Quantum Max Cut on a tree with 14 vertices, with weights

On 14 qubits, hᵢⱼ = (1 − SWAPᵢⱼ)/2 projects on a singlet. Bound the top eigenvalue λ of Σ w hᵢⱼ over the 13 edges:
w = 3 on 4–5
w = 2 on 1–2, 2–3, 3–4, 8–9, 9–10, 9–11, 11–12, 13–14
w = 1 on 2–9, 6–7, 7–8, 12–13

Bounds are rounded outwards (lower ones down, upper ones up). Percentages come from the printed bounds, and the share of λ that the matching achieves is rounded down.

Any state's score bounds λ from below. A maximum cut, {1,3,5,7,9,12,14} | {2,4,6,8,10,11,13}, takes every edge, and scores 23/2 as a product state. Singlets on the matching 1–2, 4–5, 6–7, 9–10, 11–12, 13–14 leave 1/4 on the other edges, and score 12 + 11/4 = 14.75.

From above, a star of d edges has Σh ≤ (d+1)/2, so the positive parts of 2⟨h⟩ − 1 form a fractional matching. Its dual, yᵢ + yⱼ ≥ w with y = 3 on {4}, 2 on {2,9,11,13} and 1 on {7} (0 elsewhere), gives λ ≤ (23 + 12)/2 = 17.5.

Squares of Hermitian operators are nonnegative, and expand by h² = h and {hᵢⱼ, hᵢₖ} = (hᵢⱼ + hᵢₖ − hⱼₖ)/2.
  (8 − 5(h₁,₂ + h₂,₃) − h₂,₉)² = 64 − 40(h₁,₂ + h₂,₃) − 10h₂,₉ − 12.5h₁,₃ − 2.5(h₁,₉ + h₃,₉), weight 45
  (9 − 4h₃,₄ − 7h₄,₅)² = 81 − 42h₃,₄ − 63h₄,₅ − 14h₃,₅, weight 43
  (3 − 2(h₆,₇ + h₇,₈))² = 9 − 6(h₆,₇ + h₇,₈) − 2h₆,₈, weight 150
  (9 − h₂,₉ − 5(h₈,₉ + h₉,₁₀) − 2h₉,₁₁)² = 81 − 11h₂,₉ − 45(h₈,₉ + h₉,₁₀) − 21h₉,₁₁ − 2.5(h₂,₈ + h₂,₁₀) − h₂,₁₁ − 12.5h₈,₁₀ − 5(h₈,₁₁ + h₁₀,₁₁), weight 40
  (8 − 3h₉,₁₁ − 7h₁₁,₁₂)² = 64 − 28.5h₉,₁₁ − 52.5h₁₁,₁₂ − 10.5h₉,₁₂, weight 34
  (6 − 2h₁₂,₁₃ − 5h₁₃,₁₄)² = 36 − 15h₁₂,₁₃ − 30h₁₃,₁₄ − 5h₁₂,₁₄, weight 60
The weighted sum is ≥ 0, with constant 45×64 + 43×81 + 150×9 + 40×81 + 34×64 + 60×36 = 15289. Dropping non-edges, each coefficient of −h should reach 903w:
  1–2: 45×40 = 1800, short by 6
  2–3: 45×40 = 1800, short by 6
  2–9: 45×10 + 40×11 = 890, short by 13
  3–4: 43×42 = 1806
  4–5: 43×63 = 2709
  6–7: 150×6 = 900, short by 3
  7–8: 150×6 = 900, short by 3
  8–9: 40×45 = 1800, short by 6
  9–10: 40×45 = 1800, short by 6
  9–11: 40×21 + 34×28.5 = 1809
  11–12: 34×52.5 = 1785, short by 21
  12–13: 60×15 = 900, short by 3
  13–14: 60×30 = 1800, short by 6
Since h ≤ 1, λ ≤ (15289 + 73)/903 < 17.0122.

Diagonalization certifies 16.5210 ≤ λ ≤ 16.5211. Measured from the lower end, the stars are 5.9% off and these squares 3.0%. At level k of a hierarchy, a semidefinite program finds the best sum of squares of degree-k polynomials in Paulis or swaps:
  Pauli level 1 (91 moments): λ ≤ 23.0001, 39% off
  swap level 1 (3094 moments, 7 s): λ ≤ 16.5527, 0.19% off
  Pauli level 2 (3094 moments, 9 s): λ ≤ 16.5307, 0.059% off

Uncertified ⟨h⟩ at swap level 1 (in brackets, the top eigenstate): 0.78 (0.78) on 1–2, 0.69 (0.69) on 2–3, 0.41 (0.40) on 2–9, 0.51 (0.51) on 3–4, 0.92 (0.92) on 4–5, 0.85 (0.87) on 6–7, 0.60 (0.57) on 7–8, 0.66 (0.66) on 8–9, 0.74 (0.75) on 9–10, 0.49 (0.48) on 9–11, 0.92 (0.92) on 11–12, 0.38 (0.37) on 12–13, 0.98 (0.98) on 13–14. The relaxation puts 24.003 on the 78 pairs within {1…6,8…14}, where a total spin ≥ 1/2 allows (13 − 1)(13 + 3)/8 = 24. That constraint alone gains almost nothing.

By the printed squares alone, the matching achieves 14.75/17.0122 ≥ 86.7% of λ.